Temple and Lehmann bounds for a spiked oscillator in the s wave

In the continuum in three dimensions, H = −∇² + V(r) (ħ = 1, mass ½), with V(r) = r² + 0.1/√r. Bound the lowest level E with ℓ = 0, using N-term polynomials in r times r e^(−1.25r) or in r² times r e^(−0.5r²) as reduced radial functions. Errors are relative to the kinetic energy.

Bounds are rounded outwards (lower ones down, upper ones up), and Temple's parameter ρ is rounded down. Errors and the gap come from the printed numbers.

Temple's bound, E ≥ ⟨H⟩ − σ²/(ρ − ⟨H⟩) with σ² = ⟨H²⟩ − ⟨H⟩², follows from (H − E)(H − ρ) ≥ 0. It needs a ρ above ⟨H⟩ and no higher than the rest of this sector's spectrum. Interval arithmetic shows V ≥ 0.0939 + 0.994009r². That harmonic potential, a constant plus b²r² with b = 0.997, adds b(4n + 3) to that constant for n nodes. It therefore has its second level at 0.0939 + 0.997·7 ≈ 7.073, so take ρ = 7. For reference, node counting gives 3.10213894 < E < 3.10213895, with a kinetic energy near 1.49. The tables give the N-term Ritz upper bound, that state's variance and Temple bound, and Lehmann's lower bound. Brackets give errors from the middle of the node count's interval.

For u = r e^(−1.25r), Hu/u = 2.5/r + 0.1/√r − 1.5625 + r². ⟨1/r⟩ = 5/4 = 1.25, ⟨1/√r⟩ = 3√10 √π/16 ≈ 1.05094 and ⟨r²⟩ = 1.92, so ⟨H⟩ ≈ 3.58759. The square is 6.25/r² + 0.5/r^(3/2) − 7.8025/r − 0.3125/√r + 2.44140625 + 5r + 0.2r^(3/2) − 3.125r² + r⁴, so ⟨H²⟩ ≈ 19.531 + 0.876 − 9.753 − 0.328 + 2.441 + 6.000 + 0.294 − 6.000 + 9.216 ≈ 22.277 and σ² ≈ 9.406. Temple subtracts 9.406/3.412 ≈ 2.757.
With u normalized and ru added, the matrices of 1, H and H² are S ≈ [[1, 1.2], [1.2, 1.92]], H ≈ [[3.58759, 4.57009], [4.57009, 10.3631]] and G ≈ [[22.2772, 21.5711], [21.5711, 90.5309]]. From the unrounded entries, Ritz's equation is λ² − 13.0898λ + 33.9436 ≈ 0. Lehmann's bound, the best Temple bound in the span, is the root below ρ of det(G − ρH − λ(H − ρS)), here λ² − 31.7780λ + 38.2817 ≈ 0.
N | Ritz | its σ² | its Temple bound | Lehmann
1 | 3.59 (33%) | 9.41 | 0.83 (152%) | 0.83 (152%)
2 | 3.57 (31%) | 11.06 | 0.34 (185%) | 1.25 (124%)
3 | 3.28 (12%) | 3.11 | 2.44 (44%) | 2.80 (20%)
4 | 3.136 (2.3%) | 1.41 | 2.77 (22%) | 3.005 (6.5%)
6 | 3.121 (1.3%) | 1.02 | 2.85 (17%) | 3.048 (3.6%)
8 | 3.1037 (0.10%) | 0.149 | 3.065 (2.5%) | 3.0937 (0.57%)
At N = 8 (0.1 s), the Ritz state's innermost 1% of probability carries 58% of σ², and its outermost 1% carries 32%.

For u = r e^(−0.5r²), Hu/u = 0.1/√r + 3. ⟨1/√r⟩ ≈ 1.0227657, so ⟨H⟩ ≈ 3.10227657. The square is 0.01/r + 0.6/√r + 9, so ⟨H²⟩ ≈ 0.0112838 + 0.6136594 + 9.0000000 ≈ 9.6249432 and σ² ≈ 0.0008233. Temple subtracts 0.0008233/3.898 ≈ 0.0002112.
Adding r²u gives S ≈ [[1, 1.5], [1.5, 3.75]], H ≈ [[3.10228, 4.62785], [4.62785, 17.5377]] and G ≈ [[9.62494, 14.1761], [14.1761, 96.2656]]. From the unrounded entries, Ritz's equation is λ² − 10.1917686λ + 21.9931290 ≈ 0. Lehmann's is λ² − 10.2024383λ + 22.0258385 ≈ 0.
N | Ritz | its σ² | its Temple bound | Lehmann
1 | 3.102277 (0.0093%) | 0.000823 | 3.102065 (0.0050%) | 3.102065 (0.0050%)
2 | 3.1021673 (0.0019%) | 0.000381 | 3.102069 (0.0047%) | 3.102069 (0.0047%)
3 | 3.102151 (0.00081%) | 0.000246 | 3.102087 (0.0035%) | 3.102087 (0.0035%)
4 | 3.1021452 (0.00042%) | 0.000181 | 3.102098 (0.0027%) | 3.102098 (0.0027%)
6 | 3.1021416 (0.00018%) | 0.000119 | 3.102111 (0.0019%) | 3.102111 (0.0019%)
8 | 3.1021404 (0.000098%) | 0.0000883 | 3.102117 (0.0015%) | 3.102117 (0.0015%)
At N = 8 (90 ms), the Ritz state's innermost 1% of probability carries 72% of σ², and its outermost 1% carries 4%. The node count's ρ = 7.08 would take Lehmann's bound to 3.102118 (0.0014%).

With ρ = 7, the tables give at best 3.102117 ≤ E ≤ 3.1021404, a gap of 0.0016%.